The mixture A₅B₃ in a one-dimensional trap, with contact forces

Five bosons A of mass 1 and three bosons B of mass 3 move in ℝ, each with p²/2m + ½mx² (ħ = ω = 1). A pair at distance r has V = 0.1δ(r) for AA, V = 0.1δ(r) for AB and V = −0.1δ(r) for BB. E is the ground-state energy.

Bounds, including those on the pairs' levels, are rounded outwards (lower ones down, upper ones up). The gap and percentages come from the printed numbers.

The total mass is 5 + 9 = 14. Post's identity makes H − 1/2 a sum of pair terms ½wp² + ½kr² + V, with k = mm′/14 and w = (m + m′)²/(14mm′). For gδ(r) the lowest level is η√(wk), where 2Γ(¾ − η/2)/Γ(¼ − η/2) = −γ and γ = g/(w³k)^¼.
pair | number | k | w | √(wk) | γ | η | level ≥
AA | 10 | 1/14 | 2/7 | 0.1429 | 0.4950 | 0.7316 | 0.1045
AB | 15 | 3/14 | 8/21 | 0.2857 | 0.3031 | 0.6522 | 0.1863
BB | 3 | 9/14 | 2/7 | 0.4286 | −0.2858 | 0.3194 | 0.1368
So E ≥ 0.5 + 10 × 0.1045 + 15 × 0.1863 + 3 × 0.1368 = 4.7499.

The internal kinetic energy of A₅ and B₃ can be reshared, since any normalized mix of pᵢ − P/N, pⱼ − P′/N′ and two species' relative momentum is conjugate to r, with P and P′ their total momenta. A share s from N bosons of total mass M gives like pairs w = 4s/M, and n unlike pairs √w = Σ√(s(N − 1)²/Mn) + √((M + M′)²/14MM′n). A gives 0.35 (was 5/14) to AA and 0.65 (was 9/14) to AB; B gives 0.24 (was 5/14) to AB and 0.76 (was 9/14) to BB (20 ms to optimize).
pair | w, rounded down | √(wk) | γ | η | level ≥
AA | 0.35 × 4/5 ≥ 0.28000 | 0.1414 | 0.5025 | 0.7345 | 0.1038
AB | [√(0.65 × 16/75) + √(0.24 × 4/135) + √(14/675)]² ≥ 0.36086 | 0.2781 | 0.3157 | 0.6578 | 0.1829
BB | 0.76 × 4/9 ≥ 0.33777 | 0.4660 | −0.25206 | 0.3429 | 0.1597
Now E ≥ 0.5 + 10 × 0.1038 + 15 × 0.1829 + 3 × 0.1597 = 4.7606.

From above take exp(−½Σar²), with a = 0.055 for AA, 0.18 for AB and 0.76 for BB. A pair has ⟨r²⟩ = (1/2)R and ⟨δ⟩ = 1/√(πR), where R is its resistance in a network of conductances a. Modes within A have stiffness 5 × 0.055 + 3 × 0.18 = 0.815 and within B have stiffness 5 × 0.18 + 3 × 0.76 = 3.18. Energies are rounded up.
pair | R | (1/4)a(1/m + 1/m′) | (1/4)kR | ⟨V⟩ | all such pairs
AA | 2/0.815 ≈ 2.454 | 0.02750 | 0.04383 | 0.03602 | 1.07350
AB | (4/5)/0.815 + (2/3)/3.18 + 1/2.700 ≈ 1.5616 | 0.06000 | 0.08366 | 0.04515 | 2.83215
BB | 2/3.18 ≈ 0.6289 | 0.12667 | 0.10108 | −0.07114 | 0.46983
With the centre of mass, E ≤ 4.8755.

So 4.7606 ≤ E ≤ 4.8755. The gap 0.1149 is 9.2% of the trial state's Σ|⟨V⟩| = 1.25, and resharing closed 9% of Post's. Gaussians of the unrounded widths overshoot the reshared levels by totals of 0.0458 for AA, 0.0552 for AB and 0.0135 for BB, leaving 0.0004 for the trial state's extra kinetic energy and rounding. Repulsion wins, as E is above the free 4.

Changing only AB gives:
V for AB | A's share to AB | Post | reshared | upper
−0.1δ(r) | 0.77 | 3.270 | 3.294 | 3.438
0.05δ(r) | 0.66 | 4.442 | 4.452 | 4.531
0.2δ(r) | 0.65 | 5.265 | 5.275 | 5.540